Freezing one spin at a time: a lower bound for an acyclic C₁₄H₁₆ dication in the Hubbard model

The neutral parent is C₁₄H₁₆, with the SMILES [CH2]C(=C)C=C([CH2])C=CC=C(C=C)C=C. Its 14 carbons, numbered in that order, have one π orbital each, and the 13 bonds are 1–2–3, 4–5–6, 7–8–9–10–11–12, 13–14, 2–4, 5–7 and 10–13. The Hamiltonian is H = −t Σ hᵢⱼ + U Σ nᵢ↑nᵢ↓, where hᵢⱼ = Σσ (c†ᵢσ cⱼσ + h.c.) hops along a bond. Here t = 1 and U = 2, so energies are in units of t.

We bound E₀, the lowest energy of this finite lattice model with 12 π electrons, from below using only 14×14 matrices.

Bounds are rounded outwards (lower ones down, upper ones up), unless marked “about”. Gaps and percentages come from the printed numbers.

The Hückel levels are ±2.110, ±1.968, ±1.552, ±1.077, ±1, ±0.322 and 0 (twice), so 12 free electrons close a shell below a gap of 0.322. Minimizing the one-body part and the interaction separately gives about −16.06. From above, the best determinant found, which breaks spin symmetry with |n↑ − n↓| up to 0.68, gives −10.984 and a matrix-product state of bond dimension 200 gives E₀ ≤ −11.776, a correlation energy of 0.792.

Every multiplet has a state with six electrons of each spin. Write H = H↑ + H↓, where H↑ has the up spins' one-body terms and half of the interaction. The down electrons don't move in H↑ (a Falicov–Kimball model), so its minimum is found by freezing them on six atoms, raising those by 1, and filling the lowest six levels. H↓ has the same minimum. There are 3,003 patterns, in 1,355 symmetry classes, and all were bounded in interval arithmetic in 0.1 s. These are the lowest eight and the highest two. A bond is cut if just one of its ends holds a frozen electron.

frozen on | equivalent patterns | bonds cut | moving electrons there | energy ≥
{1, 3, 4, 6, 7, 9} | 1 | 9 | 1.14 | −6.5211
{1, 3, 4, 6, 7, 11} | 2 | 9 | 1.18 | −6.4825
{1, 3, 4, 6, 12, 14} | 1 | 7 | 1.15 | −6.4786
{1, 3, 4, 6, 9, 11} | 2 | 9 | 1.20 | −6.4595
{1, 3, 4, 6, 7, 12} | 2 | 8 | 1.19 | −6.4593
{1, 3, 4, 6, 12, 13} | 2 | 8 | 1.22 | −6.4406
{1, 3, 4, 6, 10, 12} | 2 | 9 | 1.24 | −6.4287
{1, 3, 4, 6, 11, 13} | 1 | 9 | 1.24 | −6.4265
{5, 10, 11, 12, 13, 14} | 1 | 4 | not unique | −5.3395
{2, 10, 11, 12, 13, 14} | 1 | 4 | not unique | −5.3357

With {1, 3, 4, 6, 7, 9} frozen, the filled levels are −1.905, −1.610, −1.167, −1, −0.739 and −0.100, and the next is 1.000. Before rounding, the filled levels add up to the table's first energy, so E₀ ≥ 2×(−6.5211) = −13.0422. That closes 70% of the distance from −16.06 to the upper bound and leaves 160% of the correlation energy.

Nothing yet makes the frozen and the moving electrons share one density, as the two spins do at Sᶻ = 0 in any multiplet. Adding Σ wᵢ(nᵢ↑ − nᵢ↓) to H↑ and subtracting it from H↓ leaves H unchanged, and keeps the halves mirror images. A moving electron now pays wᵢ and a frozen one −wᵢ. The table gives mean densities per spin and atom for the pattern above, each rounded on its own, and tuned values of w, with w₁ = 0.

equivalent atoms | frozen | moving | trial state | w
1, 3 | 1 | 0.13 | 0.44 | 0
2 | 0 | 0.64 | 0.46 | 0.22
4 | 1 | 0.20 | 0.32 | 0.05
5 | 0 | 0.65 | 0.45 | 0.2
6 | 1 | 0.15 | 0.38 | 0.01
7 | 1 | 0.25 | 0.42 | 0.11
8 | 0 | 0.69 | 0.44 | 0.17
9 | 1 | 0.27 | 0.42 | 0.13
10 | 0 | 0.64 | 0.41 | 0.17
11, 13 | 0 | 0.49 | 0.47 | 0.19
12, 14 | 0 | 0.62 | 0.44 | 0.12

lowest patterns now | bonds cut | filled levels' sum ≥ | Σw over the pattern | energy ≥
{1, 7, 9, 10, 12, 14} | 8 | −5.4338 | 0.65 | −6.0838
{1, 3, 4, 5, 11, 13} | 9 | −5.4533 | 0.63 | −6.0833
{1, 4, 5, 8, 11, 13} | 10 | −5.2828 | 0.8 | −6.0828
{1, 3, 5, 8, 11, 13} | 11 | −5.3318 | 0.75 | −6.0818
{1, 3, 4, 8, 11, 13} | 10 | −5.4815 | 0.6 | −6.0815
{4, 7, 9, 10, 12, 14} | 9 | −5.3797 | 0.7 | −6.0797

So E₀ ≥ 2×(−6.0838) = −12.1676, and the gap shrinks by 69%, to 49% of the correlation energy. For other U and electron numbers N the same steps give:

U | N | a lowest pattern at w = 0 | bonds cut | E₀ ≥ | with tuned w | E₀ ≤ (determinant)
−4 | 12 | {2, 5, 8, 10, 12, 14} | 13 | −32.648 | −32.213 | −30.035
0.5 | 12 | {1, 3, 4, 6, 7, 9} | 9 | −15.133 | −14.797 | −14.684
4 | 12 | {1, 3, 4, 6, 7, 9} | 9 | −11.205 | −10.167 | −7.680
8 | 12 | {1, 3, 4, 6, 12, 14} | 7 | −9.455 | −8.347 | −5.252
16 | 12 | {1, 3, 4, 6, 12, 14} | 7 | −8.199 | −7.373 | −4.334
2 | 10 | {1, 3, 4, 6, 12} | 6 | −13.577 | −12.507 | −11.607
2 | 14 | {2, 4, 6, 7, 9, 11, 13} | 12 | −11.272 | −11.272 | −9.873